The ³P terms of d⁶ with a reversed quadrupole force: a test of Hund's first rule by pair counting

Six electrons occupy the 10 states of one l = 2 shell, without spin–orbit coupling. They interact with the Slater–Condon parameters F₂ = −2 and F₄ = 1 (F₂ = F²/49, F₄ = F⁴/441, and F⁰ is dropped). Bound E, the lowest of the two ³P terms, and compare it with the term that Hund's rules pick.

Bounds are rounded outwards (lower ones down, upper ones up). Gaps and percentages come from the printed numbers.

H = Σ V_λ n_λ, where n_λ counts the pairs of orbital angular momentum λ, and the V_λ for λ = 0, 1, … are
¹S: 14 F₂ + 126 F₄ = 98
³P: 7 F₂ − 84 F₄ = −98
¹D: −3 F₂ + 36 F₄ = 42
³F: −8 F₂ − 9 F₄ = 7
¹G: 4 F₂ + F₄ = −7
Hund's term ⁵D occurs once and contains the determinant with m = 2, …, −2 up and m = 2 down. That has n₀ = 1/5, n₁ = 18/5, n₂ = 1, n₃ = 42/5 and n₄ = 9/5, so E(⁵D) = −245.

Minimizing ⟨H⟩ over mean n_λ ≥ 0, under conditions that every state obeys, bounds E from below. Of the 15 pairs, spin 1 makes Y = n₁ + n₃ = S(S + 1)/2 + 3·6·4/8 = 10 triplets. L = 1 fixes X = 2 n₁ + 6 n₂ + 12 n₃ + 20 n₄ at 2 + 6·4·6 = 146. So E ≥ −742.0, at n₁ = 37/5, n₃ = 13/5 and n₄ = 5. The squares of the charge and spin multipoles of rank k ≤ 4 can't be negative: G_k = 6 + 2 Σ R_k n_λ ≥ 0 and G′_k = 18 + 2 (Σ_(λ odd) − 3 Σ_(λ even)) R_k n_λ ≥ 0, with the 6j symbol R_k = 5(−1)^λ{2 2 λ; 2 2 k}. The four holes form pairs too. In a channel of w = 2λ + 1 (singlet) or 3(2λ + 1) (triplet) states, reordering the operators counts h_λ = n_λ + w(1 − 2·6/10) ≥ 0 of them, so n₀ ≥ 1/5, n₁ ≥ 9/5, n₂ ≥ 1, n₃ ≥ 21/5 and n₄ ≥ 9/5. With v particles unpaired (the seniority), the quasi-spin Casimir gives n₀ = (6 − v)(6 − v)/20. The levels divide into 1 with v = 2 and 1 with v = 4, so n₀ ≤ 4/5.

Each step imposes the violated condition that raises the bound most. Only the closest runners-up are named, and bounds come from the unrounded minima.
1. G′₁ = 18 + (18 n₀ − 5 n₁ + 9 n₂ − 12 n₄)/3 is −43/3 there. Imposing G′₁ ≥ 0 gives E ≥ −441.0, at n₁ = 21/4, n₂ = 43/28, n₃ = 19/4 and n₄ = 97/28. In its place, G₄ (which was −4.2) would give −441.9, n₃ ≥ 21/5 would give −518.0 and n₂ ≥ 1 would give −546.0.
2. G₄ = 6 + (126 n₀ − 84 n₁ + 36 n₂ − 9 n₃ + n₄)/63 is −47/63 there. Imposing G₄ ≥ 0 gives E ≥ −419.1, at n₀ = 47/75, n₁ = 21/4, n₂ ≈ 0.640, n₃ = 19/4 and n₄ ≈ 3.73. In its place, n₀ ≥ 1/5 would give −434.0.
3. Imposing n₂ ≥ 1 gives E ≥ −406.3, at n₀ ≈ 0.444, n₁ ≈ 5.11, n₂ = 1, n₃ ≈ 4.89 and n₄ ≈ 3.56.
Now all 13 hold. The linear program's multipliers give a certificate, in which no term after the first is negative in this sector. Using Σ n_λ = 15,
H = −22344/55 + (3969/55) G₄ + (392/11) h₂ + (448/11) (Y − 10) + (21/11) (X − 146) ≥ −22344/55.

The best ³P vector in 8 determinants, with n_λ ≈ 0.34, 4.25, 1.77, 5.75, 2.89, gives E ≤ −288.5. Its excess of 117.8 over −406.3 comes from the certificate's terms (multiplier times value in the unrounded state), led by (3969/55)·1.25 for G₄ (77%) and (392/11)·0.768 for h₂ (23%). The linear program (1 ms) leaves a gap of 271% of 43.5, that vector's distance to ⁵D. For O cubic in the fermion operators, O†O + OO† ≥ 0 has no three-body part. These T1 and T2 conditions (60 ms) raise the bound to −326.6 (gap 88%).
So −81.6 ≤ E − E(⁵D) ≤ −43.5, with the lower bound from the run with T1 and T2, whose own certificate isn't printed. The trial state proves that ⁵D isn't the ground term.

Lower and upper bounds on the lowest term of each of these types, measured from ⁵D:
term | how many | linear program | + T1, T2 | at most
³P | 2 | −161.3 | −81.6 | −43.5
³D | 1 | −144.2 | −60.7 | 28.1
³F | 2 | −119.0 | −53.0 | −9.2
³G | 1 | −49.0 | −1.6 | 77.1
³H | 1 | 56.0 | 74.2 | 112.1